Local energies of the Heisenberg chain in a field

Each site n ∈ ℤ has a spin ½, with Pauli matrices Xₙ, Yₙ, Zₙ, and

H = Σₙ [YₙYₙ₊₁ + ZₙZₙ₊₁ + XₙXₙ₊₁ − 1.5 Zₙ].

Bound the ground-state energy per site, e, by Barta's inequality with Jastrow functions.

Bounds are rounded outwards (lower ones down, upper ones and ⟨H⟩ up), but a fraction's decimal after ≈ is rounded to the nearest. Gaps come from the printed bounds.

Turning sites 1, 3, … by π about z leaves no positive off-diagonal element. The ground state is then nonnegative, so for any ψ > 0, e is an average of the local energy Hψ/ψ per site over configurations, and at least its minimum.

For ψ = 1 the local energy is −0.5 on the repeated pattern ↑, 2.5 on ↓, −3 on ↑↓, −13/6 on ↑↑↓ and −1.75 on ↑↑↑↓, and a search of all patterns finds nothing lower than −3.

For ψ = Πₙ u^((1/2) ZₙZₙ₊₁), lowering Zₙ and raising Zₙ₊₁ multiplies ψ by u^(−Zₙ₋₁ + Zₙ₊₂) (with the values before the move).

pattern | local energy | at u = 3/4
↑ | −0.5 | −0.5000
↓ | 2.5 | 2.5000
↑↓ | −1 − 2u² | −2.1250
↑↑↓ | −13/6 | −2.1667
↑↑↓↓ | −u⁻² | −1.7778

Each piece of the local energy depends on at most four consecutive spins, so a configuration is a path through overlapping words, and the lowest is a cycle. The table shows a few, including the lowest from a search of them all, the pattern ↑↑↓, so e ≥ −13/6 ≈ −2.1667. In units of 1/72, the pieces that depend on a word's last spin and on none later add up to −36 on ↑↑↑↑, 36 on ↑↑↑↓, −324 on ↑↑↓↑, −76 on ↑↑↓↓, −180 on ↑↓↑↑, −45 on ↑↓↑↓, −180 on ↑↓↓↑, 180 on ↑↓↓↓, −36 on ↓↑↑↑, 36 on ↓↑↑↓, −261 on ↓↑↓↑, 36 on ↓↑↓↓, −292 on ↓↓↑↑, −108 on ↓↓↑↓, −180 on ↓↓↓↑, 180 on ↓↓↓↓. With V equal to 0 on ↑↑↑, −192 on ↑↑↓, −24 on ↑↓↑, −160 on ↑↓↓, 0 on ↓↑↑, −129 on ↓↑↓, −136 on ↓↓↑, −160 on ↓↓↓, adding V(word without its first spin) − V(word without its last) brings each to −156 or more.

For ψ = Πₙ u^((1/2) ZₙZₙ₊₁) v^((1/2) ZₙZₙ₊₂), lowering Zₙ and raising Zₙ₊₁ multiplies ψ by u^(−Zₙ₋₁ + Zₙ₊₂) v^(−Zₙ₋₂ + Zₙ₋₁ − Zₙ₊₂ + Zₙ₊₃).

pattern | local energy | at u = 3/5, v = 12/13
↑ | −0.5 | −0.5000
↓ | 2.5 | 2.5000
↑↓ | −1 − 2u²v⁻⁴ | −1.9917
↑↑↓ | −5/6 − (4/3)v² | −1.9694
↑↑↓↓ | −u⁻²v⁴ | −2.0167
↑↑↑↓↓ | −0.1 − 0.8u⁻²v² | −1.9935
↑↑↓↑↓ | −1.7 − 0.8u²v⁻² | −2.0380

With words of six spins, the search finds no cycle below the pattern ↑↑↓↑↓, so e ≥ −2.038.

A matrix-product state of bond dimension 32 gives e ≤ −1.907. Each row below optimizes one factor for every product of z components of its type. The factors printed above were simplified, so a row of the same type can do better. A gap is the distance to −1.907 as a fraction of |e| ≈ 1.907.

products | factors | e ≥ | gap | some lowest patterns | ⟨H⟩ in ψ | time
one site | 1 | −3 | 57% | ↑↓ | −0.99999 | 0.01 s
pairs, distance ≤ 1 | 2 | −13/6 | 14% | ↑↓, ↑↑↓ | −1.438 | 0.01 s
pairs, distance ≤ 2 | 3 | −2.032 | 6.6% | ↑↑↓↓, ↑↑↑↓↓, ↑↑↓↑↓ | −1.628 | 0.01 s
pairs, distance ≤ 3 | 4 | −2.032 | 6.6% | ↑↓, ↑↑↓↓, ↑↑↑↓↓ | −1.615 | 0.01 s
pairs, distance ≤ 4 | 5 | −1.975 | 3.6% | ↑↑↑↑↓↓↓, ↑↑↓↑↑↓↓, ↑↑↓↑↓↑↓ | −1.705 | 0.03 s
pairs, distance ≤ 5 | 6 | −1.975 | 3.6% | ↑↑↑↑↓↓↓, ↑↑↓↑↑↓↓, ↑↑↓↑↓↑↓ | −1.699 | 0.07 s
pairs, distance ≤ 6 | 7 | −1.953 | 2.4% | ↑↑↑↑↑↓↓↓, ↑↑↓↑↑↓↑↓↑↓, ↑↑↓↑↑↓↑↓↑↓↑↓ | not computed | 0.3 s
degree ≤ 4, distance ≤ 4 | 15 | −1.965 | 3.0% | ↑↑↑↑↓, ↑↑↓↑↓, ↑↑↑↑↓↓↓ | −1.047 | 0.3 s
degree ≤ 4, distance ≤ 5 | 26 | −1.965 | 3.0% | ↑↑↑↑↓, ↑↑↓↑↓, ↑↑↑↑↓↓↓ | −1.491 | 0.9 s

So local energies and that state give −1.953 ≤ e ≤ −1.907. The lower bound comes from the optimized factors of the row “pairs, distance ≤ 6”, by a separate certificate that is not printed. For comparison, locally translation-invariant density matrices on seven spins give e ≥ −1.965 (0.7 s), a gap of 0.058, which is 1.3 times wider than the 0.046 of local energies.